Weighted clusters for the spin-1/2 Heisenberg model in a field on the maple-leaf lattice, J = (1, 1, 1), h = 2.5

Spins 1/2 sit on the infinite maple-leaf lattice (3⁴.6). Its 2D cell has six sites (A1 to A6), and A4(0,−1) is A4 shifted by (0,−1) cells. Each cell's 15 bonds form three symmetry classes:
class 1, J₁ = 1: A1–A2, A1–A5, A2–A5, A3–A4, A3–A6, A4–A6 (making triangles)
class 2, J₂ = 1: A1–A4(0,−1), A2–A6, A3–A5(−1,0) (making dimers)
class 3, J₃ = 1: A1–A3(1,0), A1–A6(0,−1), A2–A3, A2–A4(0,−1), A4–A5(−1,0), A5–A6 (making hexagons)
H = Σ J Sᵢ·Sⱼ − h Σ Sᶻᵢ counts each bond once, with h = 2.5 and ħ = 1. Bound the ground-state energy per site, e.

Bounds are rounded outwards (lower ones down, upper ones up), and a tiny safety margin can shift even round values. Unless stated otherwise, gaps and percentages come from the printed numbers.

Let c₁, c₂, c₃ be the means of ⟨S·S⟩ over each class and m that of ⟨Sᶻ⟩ over the sites. Then e = c₁ + 0.5 c₂ + c₃ − 2.5 m. Let each bond take the field 0.5 |J| from each end. One bond splits by its total Sᶻ, with levels −0.75, 0.25, −0.25, 0.75. Term by term, e ≥ −(5/2) × 0.75 = −1.8750.

Any state bounds e from above. These repeat a unit along the given cell vectors, perhaps with commuting or disjoint gates on top, so that interval arithmetic can evaluate them on the infinite lattice.
optimized unit | repeated by | e ≤
18 unentangled spins | (1,2) (1,−1) | −0.7456
18 spins with 45 commuting gates exp(−iθSᶻSᶻ), one a bond, in local axes | (1,2) (1,−1) | −0.7998
one 16-site and one 2-site cluster | (1,2) (1,−1) | −0.7954
one 16-site and one 2-site cluster joined by three 4-site gates | (1,2) (1,−1) | −0.8118

For Anderson's cluster bound, spread one cell's total couplings, 6 for c₁, 3 for c₂, 6 for c₃ and −15 for m, over the matching terms in a cluster, to make an operator W. Averaged over its symmetry copies, ⟨W⟩ = 6e in the ground state, so e ≥ λ/6 for its lowest eigenvalue λ. The weights can be tuned, and other terms added with weights that cancel over equivalent places, since neither changes that average. These are six of 50 clusters tried with tuned weights, each the best trade-off of bound and simplicity in its size range, except V, picked as a weaker contrast:
I, A1 with four of its five neighbours: A1, A5, A2, A4(0,−1), A6(0,−1)
II, A1 with its five neighbours and one further site: A1, A3(1,0), A5, A2, A4(0,−1), A6(0,−1), A4(1,0)
III, a class-1 triangle with its six neighbours: A1, A2, A5, A6, A3(1,0), A4(0,−1), A3, A4(1,0), A6(0,−1)
IV, a class-2 bond with its six neighbours and four further sites: A1, A4(0,−1), A2, A6(0,−1), A5, A3(0,−1), A3(1,0), A5(−1,−1), A6, A2(0,−1), A3, A5(0,−1)
V, a class-3 hexagon with six of its twelve neighbours: A1, A3(1,0), A2(1,0), A4(1,−1), A5(0,−1), A6(0,−1), A5, A1(1,0), A2(0,−1), A4(0,−1), A6(1,0), A3(1,−1)
VI, a class-2 bond with its six neighbours and six further sites: A1, A4(0,−1), A2, A6(0,−1), A5, A3(0,−1), A3(1,0), A5(−1,−1), A6, A2(0,−1), A3, A5(0,−1), A4(1,0), A1(−1,−1)

The table has certified lower bounds on e, with the number of free weights in brackets. The gap is from a row's best bound to the best trial state's energy, relative to that energy's magnitude, 0.8118.
cluster | sites | bonds by class | equal weights | tuned weights | added pair terms | added three-site terms | gap | seconds
I | 5 | 4+1+2 | −1.1188 | −0.9280 (8) | −0.9260 (16) | −0.9173 (26) | 13% | 0.1
II | 7 | 5+2+4 | −1.0163 | −0.8949 (14) | −0.8854 (36) | −0.8784 (82) | 8.2% | 0.6
III | 9 | 6+3+6 | −0.9728 | −0.8686 (4) | −0.8679 (8) | −0.8649 (16) | 6.5% | 0.4
IV | 12 | 8+5+8 | −0.9681 | −0.8602 (13) | −0.8551 (45) | −0.8506 (157) | 4.8% | 39
V | 12 | 6+6+6 | −1.1409 | −0.9520 (1) | none free | none free | 17% | 1
VI | 14 | 10+5+10 | −0.9575 | −0.8543 (16) | −0.8507 (64) | not run | 4.8% | 24
On IV, tuned weights close 69% of the gap from −0.9681, added pair terms 3.3% and added three-site terms 2.9%. The 9 sites of III beat the 12 of V by 0.0871.

Number the sites of IV from 1 to 12. Each row's terms share its weight evenly.
for | terms | equal weight | mean in a ground state of that W | tuned weight
c₁ | 1–3, 2–4 | 1.5 | −0.013 | 2.6
c₁ | 1–5, 2–6 | 1.5 | −0.246 | 1.52
c₁ | 3–5, 4–6 | 1.5 | −0.285 | 1.49
c₁ | 9–11, 10–12 | 1.5 | 0.073 | 0.39
c₂ | 1–2 | 0.6 | −0.080 | 1.4
c₂ | 3–9, 4–10 | 1.2 | 0.046 | 1.12
c₂ | 5–7, 6–8 | 1.2 | 0.013 | 0.48
c₃ | 1–4, 2–3 | 1.5 | −0.463 | 2.77
c₃ | 1–7, 2–8 | 1.5 | −0.021 | 1.25
c₃ | 3–11, 4–12 | 1.5 | −0.250 | 1.21
c₃ | 5–9, 6–10 | 1.5 | −0.183 | 0.77
m | 1, 2 | −2.5 | 0.124 | −5.6
m | 3, 4 | −2.5 | 0.011 | −4.87
m | 5, 6 | −2.5 | 0.120 | −1.91
m | 7, 8 | −2.5 | 0.469 | −0.85
m | 9, 10 | −2.5 | 0.388 | −0.96
m | 11, 12 | −2.5 | 0.388 | −0.81
Equal weights let m be 0.011 on site 3 but 0.469 on the equivalent site 7. Tuning gives these two terms the weights −2.4 and −0.43, and both means become 0.244 in a mixture of the tuned W's lowest states. For total Sᶻ = 1, 2, 3, 4, 5, W's lowest levels are −5.0321, −5.1581, −5.1622, −5.1352, −4.8093, and no other sector goes below the least of them. With these rounded weights, interval Cholesky factorization proves W ≥ −5.1622, so e ≥ −0.8604. The table's −0.8602 comes from a separate certificate, with the weights tuned to seven decimals.

That optimum still tells apart operators that the lattice makes equivalent. Added terms equalize the sets (a), (b) and (c) in turn, each the best of up to four tried, using six of the 32 further free weights.
set | added terms | mean just before its turn | weight
(a) | SˣSˣ + SʸSʸ on 3–4 | 0.119 | −0.42
(a) | SˣSˣ + SʸSʸ on 5–11, 6–12 | 0.147 | 0.42
(b) | SˣSˣ + SʸSʸ on 1–3, 2–4 | −0.093 | −0.69
(b) | SˣSˣ + SʸSʸ on 1–5, 2–6 | −0.086 | 0.12
(b) | SˣSˣ + SʸSʸ on 3–5, 4–6 | −0.090 | −0.06
(b) | SˣSˣ + SʸSʸ on 9–11, 10–12 | −0.075 | 0.63
(c) | Sᶻ₁Sᶻ₈, Sᶻ₂Sᶻ₇ | 0.079 | 0.18
(c) | Sᶻ₁Sᶻ₁₀, Sᶻ₂Sᶻ₉ | 0.065 | 0.06
(c) | Sᶻ₇Sᶻ₉, Sᶻ₈Sᶻ₁₀ | 0.038 | −0.24
The 17 earlier weights are now 2.86, 1.35, 1.69, 0.1, 1.22, 1.31, 0.47, 2.62, 1.14, 1.43, 0.81, −5.19, −5.25, −1.92, −0.77, −1, −0.87. With this rounding, W ≥ −5.1469, so e ≥ −0.8579, a gain of 0.0025. With unrounded weights, the three steps bring 29%, 42% and 29% of the gain. The table's −0.8551 comes from a separate certificate, with all 45 free weights tuned to seven decimals.

The best lower bound is the table's entry for IV with added three-site terms, whose certificate isn't printed. So −0.8506 ≤ e ≤ −0.8118, which is 0.0662 to 0.1050 below the unentangled state's −0.7456. Diagonalizing 12 sites with periods (1,2) (1,0) gives an uncertified −0.8165.
uncertified mean | optimum of cluster IV | best trial state | difference × coefficient in e
c₁ | −0.0644 | −0.0478 | 0.0166
c₂ | 0.0188 | −0.0254 | −0.0221
c₃ | −0.1821 | −0.0959 | 0.0862
m | 0.2454 | 0.2622 | −0.0420
The last column adds up to 0.0387, which differs from cluster IV's gap of 0.0388 owing to rounding.

Retuning cluster IV, without added terms, at other values of h gives these bounds, beside its uncertified means:
h | e ≥ | c₁ | c₂ | c₃ | m
1 | −0.6188 | −0.16 | −0.02 | −0.36 | 0.09
1.5 | −0.6732 | −0.14 | −0.05 | −0.30 | 0.14
2 | −0.7536 | −0.11 | −0.04 | −0.26 | 0.18
3 | −0.9930 | −0.02 | 0.05 | −0.09 | 0.30
3.5 | −1.1602 | 0.07 | 0.12 | 0.02 | 0.37
4.5 | −1.6251 | 0.25 | 0.25 | 0.25 | 0.50
Used as a trial state at another h, the original ground state has energy e + (−m)(h − 2.5), which can't be below that row's bound. Since e ≤ −0.8118, h = 3.5 gives m ≤ (−1.1602 + 0.8118)/(−1) ≤ 0.349 and h = 1.5 gives m ≥ (−0.6732 + 0.8118)/1 ≥ 0.138.